The Neumann gap of a polyomino of 15 squares

· · · · A B
C D E F G ·
H I J K L ·
M N · O · ·

With ∂ψ/∂n = 0 on the boundary of these 15 unit squares, the continuum −∇² has λ₁ = 0. Bound λ₂. How good are the upper bounds from its area and moments?

Bounds are rounded outwards (lower ones down, upper ones up). Widths and ratios come from the printed bounds.

Let m be the mean of ψ on a square. Over adjacent pairs, Σ(m − m′)² ≤ ∫|∇ψ|², and the variance within the squares is at most ∫|∇ψ|²/π². Adding the variances between and within them gives 1/λ₂ ≤ 1/a + 1/π², where a is the gap of the squares' graph Laplacian.

Dropping CH, DI, FK, GL and MN leaves a tree. Join every pair of squares by its path. By Cauchy–Schwarz, 15/a is at most the largest total length of the paths through one link.

link | smaller side | sizes | each side's summed distances to it | total length
EJ | ABCDEFG | 7, 8 | 13, 13 | 7×8 + 8×13 + 7×13 = 251
EF | ABFG | 4, 11 | 6, 24 | 4×11 + 11×6 + 4×24 = 206
IJ | HIMN | 4, 11 | 4, 25 | 4×11 + 11×4 + 4×25 = 188
FG | ABG | 3, 12 | 3, 35 | 3×12 + 12×3 + 3×35 = 177
JK | KLO | 3, 12 | 2, 28 | 3×12 + 12×2 + 3×28 = 144
AG | AB | 2, 13 | 1, 47 | 2×13 + 13×1 + 2×47 = 133
HI | HM | 2, 13 | 1, 37 | 2×13 + 13×1 + 2×37 = 113
DE | CD | 2, 13 | 1, 31 | 2×13 + 13×1 + 2×31 = 101
AB | B | 1, 14 | 0, 60 | 14 + 60 = 74
HM | M | 1, 14 | 0, 50 | 14 + 50 = 64
CD | C | 1, 14 | 0, 44 | 14 + 44 = 58
KL | L | 1, 14 | 0, 41 | 14 + 41 = 55
KO | O | 1, 14 | 0, 41 | 14 + 41 = 55
IN | N | 1, 14 | 0, 39 | 14 + 39 = 53

So a ≥ 15/251 and λ₂ ≥ 0.0594. The full Laplacian has the diagonal (2, 1, 2, 3, 3, 3, 3, 3, 4, 3, 4, 2, 2, 2, 1). With 0.182 taken off it, the pivots are 1.82, 0.268, 1.82, 2.27, 2.38, 2.40, 0.722, 2.10, 2.47, 1.57, 1.95, −1.44, 1.21, 0.129, 0.071. Only L's is negative, so a > 0.182 and λ₂ ≥ 0.178. From above, try a bilinear ψ with these corner values:

  ·   ·   ·   ·  20  21  23
−15 −12  −6   3  14  19  23
−15 −13  −7   2  10  13   ·
−16 −15 −10   3   8  11   ·
−17 −15 −15   7   6   ·   ·

Summed from A to O, ∫|∇ψ|² = (166 + 64 + 40 + 222 + 492 + 588 + 250 + 28 + 220 + 748 + 264 + 78 + 16 + 100 + 66)/6 = 557, ∫ψ² = (12400 + 16672 + 6826 + 3360 + 390 + 2184 + 7180 + 7846 + 4666 + 694 + 1320 + 4008 + 8938 + 6850 + 1320)/36 = 4703/2 and ∫ψ = −1/4. Without its mean, ψ gives λ₂ ≤ 0.237. On triangles of diameter h, Crouzeix–Raviart elements with Liu's correction, and conforming linear ones, give these lower and upper bounds:

h | edges | lower | upper | width/upper | time
1 | 101 | 0.198 | 0.239 | 17% | 10 ms
1/2 | 382 | 0.208 | 0.225 | 7.6% | 20 ms
1/4 | 1484 | 0.2132 | 0.2193 | 2.8% | 50 ms
1/8 | 5848 | 0.2150 | 0.2174 | 1.1% | 0.3 s (also bounding λ₃ to λ₆)

From the picture's lower left corner, the centroid is (27/10, 19/10), the variances of x and y are 793/300 and 99/100, and their covariance is 18/25. So 3x + y, less its mean, gives λ₂ ≤ 0.344, which is 1.6 times the table's 0.2174. The disc of equal area (Szegő–Weinberger) gives 1.8412²π/15 ≤ 0.711, or 3.3 times.